Five neutrons in the 0i13/2 shell with pairing and a hexadecapole force: bounds on the lowest I = 31/2 level

Five neutrons occupy one j = 13/2 orbit, a finite basis of 14 states, as in the simplest model of ¹⁸⁷Pb on a ¹⁸²Pb core. In MeV,
H = −5 n₀ − 0.44 n₂ + 0.28 n₄ + 0.38 n₆ − 0.19 n₈ − 0.3 n₁₀ + 0.49 n₁₂,
where n_J counts the pairs of angular momentum J = 0, 2, …, 12. The pair energies are those of a hexadecapole–hexadecapole attraction, rounded, with a further 4 MeV of attraction for J = 0. Bound E, the lowest of the three levels with total spin I = 31/2.

Bounds are rounded outwards (lower ones down, upper ones up), and the certificate's collected terms down. Gaps and percentages come from the printed numbers.

⟨H⟩ depends only on the mean n_J ≥ 0, so minimizing it under any conditions that every state obeys bounds E from below. There are 5·4/2 = 10 pairs, so E ≥ 10·(−5) = −50. Written as a sum over pairs, I² fixes X = 6 n₂ + 20 n₄ + 42 n₆ + 72 n₈ + 110 n₁₀ + 156 n₁₂ at I(I + 1) + 5·3·j(j + 1) = 1023/4 + 2925/4 = 987. These sum rules give −15.27, at n₀ = 191/52 and n₁₂ = 329/52.

The square of the rank-k multipole operator (k = 2, …, 13) can't be negative. Recoupled into pairs, it is G_k = 5 + 2 Σ R_k(J) n_J ≥ 0, with R_k(J) = −14{13/2 13/2 J; 13/2 13/2 k} (a 6j symbol). With v particles unpaired (the seniority), the quasi-spin Casimir gives n₀ = (5 − v)(11 − v)/28. Only v = 5 occurs here, so n₀ = 0.

Of these 13 inequalities the minimum violates seven. Each step imposes the violated one that raises the bound most. Only the closest runners-up are named, and bounds come from the unrounded minima.
1. Imposing n₀ ≤ 0 gives E ≥ −3.16, at n₂ ≈ 1.0865 and n₁₀ ≈ 8.9135. In its place, G₃ (which was −6.8) would give −7.81, G₇ (which was −3.8) would give −10.64 and G₉ (which was −2.5) would give −11.57.
2. G₂ = 5 + (260 n₀ + 213 n₂ + 115 n₄ − 6 n₆ − 106 n₈ − 125 n₁₀ + 13 n₁₂)/130 is −1.79 there. Imposing G₂ ≥ 0 gives E ≥ −2.57, at n₂ ≈ 1.44, n₁₀ ≈ 7.75 and n₁₂ ≈ 0.810. In its place, G₈ (which was −2.1) would give −2.80, G₇ (which was −0.77) would give −3.03 and G₃ (which was −0.34) would give −3.12.
3. G₈ = 5 + (41990 n₀ − 17119 n₂ + 7885 n₄ − 3489 n₆ + 4401 n₈ − 14675 n₁₀ − 1703 n₁₂)/20995 is −1.66 there. Imposing G₈ ≥ 0 gives E ≥ −1.96, at n₂ ≈ 1.151, n₈ ≈ 1.433, n₁₀ ≈ 6.085 and n₁₂ ≈ 1.330. In its place, G₃ (which was −0.87) would give −2.26.
Now all 13 hold. For a certificate, subtract the conditions with rounded multipliers, collect terms, and give all 10 pairs the lowest coefficient:
H ≥ H − 5.64 (−n₀) − 0.235 G₂ − 0.368 G₈ − 0.00681 (X − 987)
≥ 3.7064 − 0.5660 n₀ − 0.5659 n₂ − 0.2023 n₄ + 0.1659 n₆ − 0.5659 n₈ − 0.5660 n₁₀ − 0.5661 n₁₂
≥ 3.7064 − 10·0.5661 ≥ −1.96.
Leaving out one group at a time, the linear program falls to −6.90 without seniority and to −3.03 without the even-rank G_k, and can spare the odd-rank G_k.

Trial states in this sector bound E from above. One of greatest G₂, with n_J ≈ 0, 0.85, 0.93, 0.88, 1.42, 2.17, 3.75, gives E ≤ 1.14. The best I = 31/2 vector in 13 determinants (10 ms), with n_J ≈ 0, 0.36, 0.83, 1.22, 1.26, 3.51, 2.82, gives E ≤ 0.63. The best vector's excess of 2.59 MeV over −1.96 comes from the certificate's terms (multiplier times value in the unrounded state), led by 0.732·1.22 for n₆ (34%), 0.368·2.40 for G₈ (34%), 0.235·2.14 for G₂ (19%) and 0.3638·0.826 for n₄ (12%). The other 1% is rounding.

For O of the form a†a†a† (T1) or a†a†a (T2), the three-body terms of O†O + OO† ≥ 0 cancel, which leaves 34 matrix conditions on the n_J, of size ≤ 7. Step 3 violates 14, above all T2 at rank 5/2. That one implies 83 n₀ + 5 n₂ + 158 n₄ + 15 n₆ + 83 n₈ − 56 n₁₀ + 14 n₁₂ ≥ 0, where step 3 has −197, and this cut alone gives −1.40. With all 34, a minimum (uncertified) has n_J ≈ 0, 0.85, 0.37, 0.21, 1.99, 4.46, 2.13.
conditions | E ≥ | gap | time
sum rules | −15.27 | 290% | <1 ms
linear program | −1.96 | 47% | <1 ms
+ T1 | −1.86 | 45% | 20 ms
+ T2 | −0.87 | 27% | 40 ms
Gaps to the upper bound are shares of the 5.49 MeV spread of the pair energies. So −0.87 ≤ E ≤ 0.63 MeV, with the lower bound from the T2 row, whose own certificate isn't printed.

Nearby spins have these numbers of levels, two lower bounds and upper bound.
I | levels | linear program | + T1, T2 | E ≤
23/2 | 6 | −5.73 | −4.52 | −2.20
25/2 | 6 | −5.57 | −4.30 | −2.07
27/2 | 5 | −5.31 | −4.06 | −2.19
29/2 | 5 | −5.03 | −3.80 | −2.24
31/2 | 3 | −1.96 | −0.87 | 0.63
33/2 | 3 | −4.42 | −3.15 | −1.93
35/2 | 2 | −1.49 | −0.36 | 0.93
37/2 | 2 | −1.24 | −0.08 | 0.55
A further trial vector, of unrestricted spin, puts the ground state at or below −6.78. Run on all 22 possible spins, listed or not, the linear program proves that it has I = 13/2, the least bound among the rest being −5.78 at I = 3/2.